A strict-correlation bound on the ground state of five electrons hopping on 10 sites in a row

A finite lattice model has five spin-polarized electrons, at most one per site. The sites are at A 0, B 1, C 2, D 3, E 4, F 5, G 6, H 7, J 8, K 9. The softened Coulomb pair energy 180/(r + 1) is rounded to w = 90, 60, 45, 36, 30, 26, 23, 20, 18 at distances r = 1, 2, 3, 4, 5, 6, 7, 8, 9. An attraction −w to each of C, H and K (−130 on the site itself) gives the rounded site energies v = A −101, B −136, C −183, D −152, E −135, F −141, G −171, H −220, J −206, K −213. With n_i counting the particles on site i, the Hamiltonian is Ĥ = T + Σ v_i n_i + W, where W is the total repulsion and T hops with amplitude −t = −20 along the bonds AB, BC, CD, DE, EF, FG, GH, HJ, JK. E₀ is its lowest eigenvalue.

Bounds are rounded outwards (lower ones down, upper ones up). Gaps come from the printed numbers.

The pair energies are
   B  C  D  E  F  G  H  J  K
A 90 60 45 36 30 26 23 20 18
B    90 60 45 36 30 26 23 20
C       90 60 45 36 30 26 23
D          90 60 45 36 30 26
E             90 60 45 36 30
F                90 60 45 36
G                   90 60 45
H                      90 60
J                         90

Upper bounds. Without hopping, the best configuration (list of occupied sites) is ACHJK, with repulsion 60 + 23 + 20 + 18 + 30 + 26 + 23 + 90 + 60 + 90 = 440 and site energy −923, so E₀ ≤ −483. A trial vector from diagonalizing 252 states gives E₀ ≤ −554.22, with ⟨n⟩ = A 0.52, B 0.47, C 0.73, D 0.27, E 0.15, F 0.39, G 0.44, H 0.70, J 0.38, K 0.95. Gaps are relative to the 71.22 that hopping gains.

Lower bounds. For any potential u, Ĥ = (T + Σ (v_i + u_i) n_i) + (W − Σ u_i n_i). The first part describes free fermions, and is at least the sum of its lowest filled levels, which are rounded down here. The second is classical, and is at least its minimum over the 252 configurations.
1. Take u = 0. The filled levels sum to −242.91 − 219.98 − 199.60 − 186.95 − 174.84 = −1024.28. The classical minimum is 385, at ACEHK (tied with ACFHK). So E₀ ≥ −639.28 (gap 119%).
2. Take u = −v, which leaves bare hopping. The filled levels sum to −38.38 − 33.66 − 26.20 − 16.62 − 5.70 = −120.56. The classical minimum is 440 − 923 = −483, at ACHJK. So E₀ ≥ −603.56 (gap 69%).
3. Take the mean field of the trial occupations, Σ_{j≠i} w_ij ⟨n_j⟩, rounded and shifted: u = (11, 52, 36, 78, 86, 71, 82, 60, 89, 0). The filled levels sum to −217.31 − 171.37 − 157.89 − 109.30 − 104.70 = −760.57. The classical minimum is 479 − 387 = 92, at BDEGJ. So E₀ ≥ −668.57 (gap 161%).
4. Maximize over u, which is Kohn–Sham theory with the strictly correlated functional, and round: u = (0, 41, 71, 59, 58, 58, 81, 104, 96, 55). The filled levels sum to −166.43 − 136.74 − 135.62 − 116.12 − 108.72 = −663.63. The classical minimum is 426 − 329 = 97, at ACEHJ (tied with ACEHK, ACFHK, BCFHK and BDGJK). So E₀ ≥ −566.63 (gap 17%).

Before u is rounded, mixtures of the free ground states and of the classical minima share one density, A 0.57, B 0.43, C 0.64, D 0.36, E 0.24, F 0.40, G 0.36, H 0.64, J 0.42, K 0.95 (uncertified; rounding makes them total 5.01). The determinant of the filled levels is itself a trial state, with energy at most −549.1. The gap of 12.41 has two sources: the trial vector lies 3.38 above step 4's sum of levels and 9.03 above its classical minimum. Eight of the vector's likeliest configurations are
configuration | repulsion W | Σu | W − Σu above its minimum | probability
ACFHK | 385 | 288 | 0 | 0.115
ACGHK | 411 | 311 | 3 | 0.086
BCFHK | 426 | 329 | 0 | 0.082
BCGHK | 450 | 352 | 1 | 0.067
ACGJK | 404 | 303 | 4 | 0.058
BCGJK | 443 | 344 | 2 | 0.047
ACEHK | 385 | 288 | 0 | 0.045
BDGHK | 438 | 340 | 1 | 0.037

Changing the hopping, with u optimized anew and each gap relative to that hopping's gain:
t | E₀ ≥, with u = 0 | E₀ ≥, best u | E₀ ≤ | gap
2 | −608.4 | −484.792 | −484.525 | 18%
5 | −610.2 | −492.38 | −490.46 | 26%
20 | −639.3 | −566.63 | −554.22 | 17%
50 | −775.9 | −731.84 | −715.89 | 6.8%
200 | −1657.3 | −1620.72 | −1598.12 | 2.0%